Two-sided bounds on the ionization energies of cyanamide

Cyanamide, CH₂N₂, has the SMILES NC#N, whose order numbers its heavy atoms. The conformer taken has these (x, y, z) in Å and their images under x → −x: N1 (0, −0.21, 0.58), C2 (0, −0.05, −0.76), N3 (0, 0.02, −1.92), H on N1 (−0.84, 0.12, 1.05). Ĥ is the Coulomb Hamiltonian of 8 electrons (14 more are frozen) in 7 orbitals: 7a′² 8a′² 2a″² 9a′² of Hartree–Fock (RHF) in cc-pVDZ, and the span of their 3 most occupied MP2 natural virtuals. Its rounded integrals define a finite-basis problem, not the continuum one. Energies are in eV, with totals counted from E(RHF) = −147.924 Eh. The Fock levels are 7a′ −15.53 (49% on N1), 8a′ −14.97 (85% on N3), 2a″ −12.47 (51% on N3), 9a′ −11.19 (48% on N3), 3a″ 9.73, 10a′ 10.58 (53% on C2) and 11a′ 27.14. Percentages are uncertified weights of orbitals on atoms and, below, of vectors in excitations i → a of the RHF determinant (only the largest are listed).

ψ is the lowest of 260 ¹A′ states (in Cs). Bound the vertical ionization energies I₁ ≤ I₂ ≤ …, counted within each symmetry, to ²A′ and ²A″ states of CH₂N₂⁺ in the same orbitals, with trial spaces of up to n + 1 holes and n particles (1h, 2h1p, …) and sharp floors under higher levels. Bounds are rounded outwards. Widths are taken from the printed bounds; other table entries, intermediate steps and diagnostics use unrounded values.

As exceptions, the intervals for I + ε and comparisons between bounds come from the printed numbers. In the tables, the Ritz value θ₁ is an upper bound, and so is rounded up.

A converged Temple bound fixes ψ's energy at −2.7672. Counted from there, Ritz values θ_j are upper bounds on I_j. Let W be the Gram matrix of their residuals, with W₁₁ = σ₁². Let β_m be level m + 1, rounded down after an untimed diagonalization and proved by a Cholesky factorization, so that I_(m+1) ≥ β_m. If θ_m < β_m, the eigenvalues of the m×m matrix θ_j δ_jk − W_jk/√((β_m − θ_j)(β_m − θ_k)) are lower bounds on I₁ to I_m (Lehmann; Temple for m = 1).

²A′ has 404 states, beginning with 92% 9a′ hole, 82% 8a′ hole, 84% 7a′ hole and 79% 2a″ 9a′ → 3a″, and β₁ = 13.31, β₂ = 14.98 and β₃ = 20.35. The bare 9a′ hole has θ = 11.189 + 2.767, and 16% of its variance is from 2h1p terms; its largest part is 18% 8a′ 2a″ 9a′ → 3a″ 11a′. At 4h3p, θ₁ = 11.217, θ₂ = 13.351, W₁₁ = 6.284, W₂₂ = 2.213 and |W₁₂| = 0.1676. Temple gives I₁ ≥ 11.217 − 6.284/(13.31 − 11.217) ≈ 8.21. For m = 2 the diagonal is 11.217 − 6.284/3.763 = 9.55 and 13.351 − 2.213/1.629 = 11.99, and the coupling 0.1676/√(3.763×1.629) = 0.0677, so I₁ ≥ 9.54 and I₂ ≥ 11.99.
space | size | ms | θ₁ | σ₁ | I₁ ≥ (m = 1) | I₁ ≥ (m = 2) | I₁ ≥ (m = 3) | I₂ without β₁ | I₃ without β₂
1h | 3 | 0.7 | 13.96 | 11.2 | – | – | −56.02 | [−46.68, 17.75] | [−4.69, 18.30]
2h1p | 29 | 0.6 | 13.19 | 9.72 | −772 | −920 | −20.72 | [1.04, 14.92] | [3.71, 17.32]
3h2p | 127 | 1 | 11.32 | 3.55 | 4.99 | −6.40 | 9.76 | [9.94, 13.74] | [12.03, 15.25]
4h3p | 277 | 4 | 11.22 | 2.51 | 8.21 | 9.54 | 10.45 | [13.02, 13.36] | [13.60, 15.10]
5h4p | 375 | 7 | 11.143 | 0.553 | 11.001 | 11.062 | 11.108 | [13.235, 13.324] | [14.88, 15.00]
6h5p | 401 | 9 | 11.1399 | 0.245 | 11.1122 | 11.1242 | 11.1333 | [13.3162, 13.3163] | [14.968, 14.989]
At 6h5p, m = 3 is 4.2 times as tight as Temple. At 3h2p, m = 2 is 2.8 times looser than Temple.

²A″ has 380 states, beginning with 94% 2a″ hole, 82% 9a′² → 3a″, 79% 8a′ 9a′ → 3a″ and 72% 2a″ 9a′ → 10a′, and β₁ = 20.78, β₂ = 22.02 and β₃ = 22.16. The bare 2a″ hole has θ = 12.473 + 2.767, and 9.6% of its variance is from 2h1p terms; its largest part is 18% 8a′ 2a″ 9a′ → 10a′ 11a′. At 2h1p, Temple gives I₁ ≥ 14.799 − 9.239²/(20.78 − 14.799) ≈ 0.52.
space | size | ms | θ₁ | σ₁ | I₁ ≥ (m = 1) | I₁ ≥ (m = 2) | I₁ ≥ (m = 3)
1h | 1 | 0.5 | 15.25 | 10.1 | −3.05 | – | –
2h1p | 23 | 0.6 | 14.80 | 9.24 | 0.52 | – | –
3h2p | 117 | 1 | 13.08 | 2.84 | 12.03 | −46.80 | –
4h3p | 263 | 3 | 13.01 | 1.98 | 12.50 | 12.57 | −0.40
5h4p | 357 | 6 | 12.963 | 0.356 | 12.946 | 12.948 | 12.949
6h5p | 379 | 7 | 12.9617 | 0.0133 | 12.9616 | 12.9616 | 12.9616
At 3h2p, m = 2 is 57 times looser than Temple.

The best bounds, including those from β, compare with Koopmans' theorem (ε is the Fock level, as rounded) as follows, for the distinct tabulated levels enclosed to within 2 eV:
state | largest part | I | width/I | Koopmans' −ε | I + ε
1 ²A′ | 92% 9a′ hole | [11.1333, 11.1399] | 0.059% | 11.19 | [−0.0567, −0.0501]
1 ²A″ | 94% 2a″ hole | [12.9616, 12.9617] | 0.00077% | 12.47 | [0.4916, 0.4917]
2 ²A′ | 82% 8a′ hole | [13.3162, 13.3163] | 0.00075% | 14.97 | [−1.6538, −1.6537]
3 ²A′ | 84% 7a′ hole | [14.98, 14.989] | 0.060% | 15.53 | [−0.550, −0.541]